A rational local energy for a quadratic-plus-quartic potential in two dimensions

(a) A particle in two dimensions has H = −∇² + V with V = 2r⁴ − r² (ħ²/2m = 1). E₀ is its lowest energy. Bound E₀ by Barta's inequality, with a polynomial factor in the positive function, and by a trial state.
(b) As in (a), with V = 2r⁴ − 4r².
(c) As in (a), with V = 2r⁴ − 9r².

Bounds are rounded outwards (lower ones down, upper ones up). Gaps and percentages come from the rounded numbers as printed.

(a) The ground state has no node, so work among radial states. Here ∇²ψ = ψ″ + ψ′/r, with weight r.

If ψ > 0 and U = Hψ/ψ, the energy of any gψ is ∫ψ²(g′² + Ug²) with the same weight, so E₀ ≥ inf U.

Take ψ = φ = e^(−3r²/4). Then
  ψ′/φ = −3r/2
  ∇²ψ/φ = 9r²/4 − 3
  U = 2r⁴ − 13r²/4 + 3
  U − 5/3 = 2r⁴ − 13r²/4 + 4/3 = 2(r² − 13/16)² + 5/384 ≥ 0
so E₀ ≥ 5/3 > 1.666.

Take ψ = (1 + 5r²/8)φ with φ = e^(−19r²/16). Then
  ψ′/φ = −95r³/64 − 9r/8
  ∇²ψ/φ = 1805r⁴/512 − 209r²/64 − 9/4
  U = (5r⁶/4 − 1101r⁴/512 + 145r²/64 + 9/4)/(1 + 5r²/8)
  (5r² + 8)(U − 11/5) = 10r⁶ − 1101r⁴/64 + 57r²/8 + 2/5 = 10r²(r² − 7/8)² + (19/64)(r² − 17/19)² + 987/6080 ≥ 0
so E₀ ≥ 11/5 = 2.2.

Take ψ = (1 + r² + 19r⁴/50)φ with φ = e^(−8r²/5). Then
  ψ′/φ = −152r⁵/125 − 42r³/25 − 6r/5
  ∇²ψ/φ = 2432r⁶/625 − 48r⁴/25 − 72r²/25 − 12/5
  U = (19r⁸/25 − 2839r⁶/1250 + 73r⁴/25 + 47r²/25 + 12/5)/(1 + r² + 19r⁴/50)
  (19r⁴ + 50r² + 50)(U − 59/25) = 38r⁸ − 2839r⁶/25 + 2529r⁴/25 − 24r² + 2 = (r² − 4/3)²[38(r² − 917/5700)² + 14111/855000] + 272r²/675 + 2/9 ≥ 0
so E₀ ≥ 59/25 = 2.36.

Upper bound. The mean energy of any trial state is at least E₀. The state ψ = e^(−ar²/2) has ⟨rⁿ⁺²⟩/⟨rⁿ⟩ = (n + 2)/(2a), and kinetic energy a. So ⟨H⟩ = a + 4/a² − 1/a, which has a minimum near a = 1.83, and a = 2 gives E₀ ≤ 2 + 1 − 1/2 = 5/2 = 2.5.

A more flexible state does better. Take ψ = (1 + r²)φ with φ = e^(−7r²/5), so that ψ′/φ = −14r³/5 − 4r/5. Averaging over the normalized φ², ⟨rⁿ⁺²⟩/⟨rⁿ⟩ = 5(n + 2)/28, so ⟨r²⟩ = 5/14, ⟨r⁴⟩ = 25/98, ⟨r⁶⟩ = 375/1372 and ⟨r⁸⟩ = 1875/4802. Then
  norm = ⟨r⁴ + 2r² + 1⟩ = 25/98 + 5/7 + 1 = 193/98
  kinetic = ⟨196r⁶/25 + 112r⁴/25 + 16r²/25⟩ = 15/7 + 8/7 + 8/35 = 123/35
  potential = ⟨2r⁸ + 3r⁶ − r²⟩ = 1875/2401 + 1125/1372 − 5/14 = 11945/9604
and E₀ ≤ (123/35 + 11945/9604)/(193/98) < 2.416.

So 2.360 ≤ E₀ ≤ 2.416, a gap of 2.2% of the zero-point energy (2.54). Numerically (uncertified) E₀ ≈ 2.4106. On the same scale the lower bounds 1.666, 2.200 and 2.360 miss it by 29%, 8.3% and 2.0%, and the upper bounds 2.500 and 2.416 by 3.5% and 0.21%.

(b) Take ψ = φ = e^(−r²/2). Then
  ψ′/φ = −r
  ∇²ψ/φ = r² − 2
  U = 2r⁴ − 5r² + 2
  U + 9/8 = 2r⁴ − 5r² + 25/8 = 2(r² − 5/4)² ≥ 0
so E₀ ≥ −9/8 = −1.125.

Take ψ = (1 + 5r²/6)φ with φ = e^(−5r²/6). Then
  ψ′/φ = −25r³/18
  ∇²ψ/φ = 125r⁴/54 − 50r²/9
  U = (5r⁶/3 − 197r⁴/54 + 14r²/9)/(1 + 5r²/6)
  (5r² + 6)(U + 13/50) = 10r⁶ − 197r⁴/9 + 319r²/30 + 39/25 = 10r²(r² − 7/6)² + (13/9)(r² − 67/65)² + 74/2925 ≥ 0
so E₀ ≥ −13/50 = −0.26.

Take ψ = (1 + 19r²/15 + 2r⁴/3)φ with φ = e^(−27r²/20). Then
  ψ′/φ = −9r⁵/5 − 113r³/150 − r/6
  ∇²ψ/φ = 243r⁶/50 − 4383r⁴/500 − 769r²/300 − 1/3
  U = (4r⁸/3 − 749r⁶/150 + 8549r⁴/1500 − 431r²/300 + 1/3)/(1 + 19r²/15 + 2r⁴/3)
  (10r⁴ + 19r² + 15)(U − 1/6) = 20r⁸ − 749r⁶/10 + 25147r⁴/300 − 1483r²/60 + 5/2 = 20(r⁴ − 749r²/400 + 1/3)² + 2919r⁴/8000 + r²/4 + 5/18 ≥ 0
so E₀ ≥ 1/6 > 0.166.

Upper bound. The state ψ = e^(−ar²/2) has ⟨rⁿ⁺²⟩/⟨rⁿ⟩ = (n + 2)/(2a), and kinetic energy a. So ⟨H⟩ = a + 4/a² − 4/a, which has a minimum near a = 1.36, and a = 3/2 gives E₀ ≤ 3/2 + 16/9 − 8/3 = 11/18 < 0.612.

A more flexible state does better. Take ψ = (1 + 4r²/3)φ with φ = e^(−7r²/6), so that ψ′/φ = r/3 − 28r³/9. Averaging over the normalized φ², ⟨rⁿ⁺²⟩/⟨rⁿ⟩ = 3(n + 2)/14, so ⟨r²⟩ = 3/7, ⟨r⁴⟩ = 18/49, ⟨r⁶⟩ = 162/343 and ⟨r⁸⟩ = 1944/2401. Then
  norm = ⟨16r⁴/9 + 8r²/3 + 1⟩ = 32/49 + 8/7 + 1 = 137/49
  kinetic = ⟨784r⁶/81 − 56r⁴/27 + r²/9⟩ = 32/7 − 16/21 + 1/21 = 27/7
  potential = ⟨32r⁸/9 − 16r⁶/9 − 26r⁴/3 − 4r²⟩ = 6912/2401 − 288/343 − 156/49 − 12/7 = −6864/2401
and E₀ ≤ (27/7 − 6864/2401)/(137/49) = 2397/6713 < 0.358.

So 0.166 ≤ E₀ ≤ 0.358, a gap of 8.2% of the zero-point energy (2.33). Numerically (uncertified) E₀ ≈ 0.3303. On the same scale the lower bounds −1.125, −0.260 and 0.166 miss it by 62%, 25% and 7.1%, and the upper bounds 0.612 and 0.358 by 12% and 1.2%.

(c) Take ψ = φ = e^(−r²/4). Then
  ψ′/φ = −r/2
  ∇²ψ/φ = r²/4 − 1
  U = 2r⁴ − 37r²/4 + 1
  U + 39/4 = 2r⁴ − 37r²/4 + 43/4 = 2(r² − 37/16)² + 7/128 ≥ 0
so E₀ ≥ −39/4 = −9.75.

Take ψ = (1 + 2r²)φ with φ = e^(−r²/2). Then
  ψ′/φ = 3r − 2r³
  ∇²ψ/φ = 2r⁴ − 11r² + 6
  U = (4r⁶ − 18r⁴ + 2r² − 6)/(1 + 2r²)
  (2r² + 1)(U + 26/3) = 4r⁶ − 18r⁴ + 58r²/3 + 8/3 = 4r²(r² − 7/3)² + (2/3)(r² − 2)² + 2r²/9 ≥ 0
so E₀ ≥ −26/3 > −8.67.

Take ψ = (1 + r²/2 + 2r⁴)φ with φ = e^(−r²). Then
  ψ′/φ = −4r⁵ + 7r³ − r
  ∇²ψ/φ = 8r⁶ − 38r⁴ + 30r² − 2
  U = (4r⁸ − 25r⁶ + 71r⁴/2 − 39r² + 2)/(1 + r²/2 + 2r⁴)
  (4r⁴ + r² + 2)(U + 147/20) = 8r⁸ − 50r⁶ + 502r⁴/5 − 1413r²/20 + 187/10 = 8(r⁴ − 25r²/8 + 11/8)² + (11/40)(r² − 38/11)² + 129/440 ≥ 0
so E₀ ≥ −147/20 = −7.35.

Upper bound, from the last function. Averaging over the normalized φ², ⟨rⁿ⁺²⟩/⟨rⁿ⟩ = (n + 2)/4, so ⟨r²⟩ = 1/2, ⟨r⁴⟩ = 1/2, ⟨r⁶⟩ = 3/4, ⟨r⁸⟩ = 3/2, ⟨r¹⁰⟩ = 15/4 and ⟨r¹²⟩ = 45/4. Then
  norm = ⟨4r⁸ + 2r⁶ + 17r⁴/4 + r² + 1⟩ = 6 + 3/2 + 17/8 + 1/2 + 1 = 89/8
  kinetic = ⟨16r¹⁰ − 56r⁸ + 57r⁶ − 14r⁴ + r²⟩ = 60 − 84 + 171/4 − 7 + 1/2 = 49/4
  potential = ⟨8r¹² − 32r¹⁰ − 19r⁸/2 − 145r⁶/4 − 7r⁴ − 9r²⟩ = 90 − 120 − 57/4 − 435/16 − 7/2 − 9/2 = −1271/16
and E₀ ≤ (49/4 − 1271/16)/(89/8) = −1075/178 < −6.03.

So −7.35 ≤ E₀ ≤ −6.03, a gap of 35% of the zero-point energy (3.80). Numerically (uncertified) E₀ ≈ −6.329. On the same scale the lower bounds −9.75, −8.67 and −7.35 miss it by 90%, 62% and 27%, and the upper by 7.9%.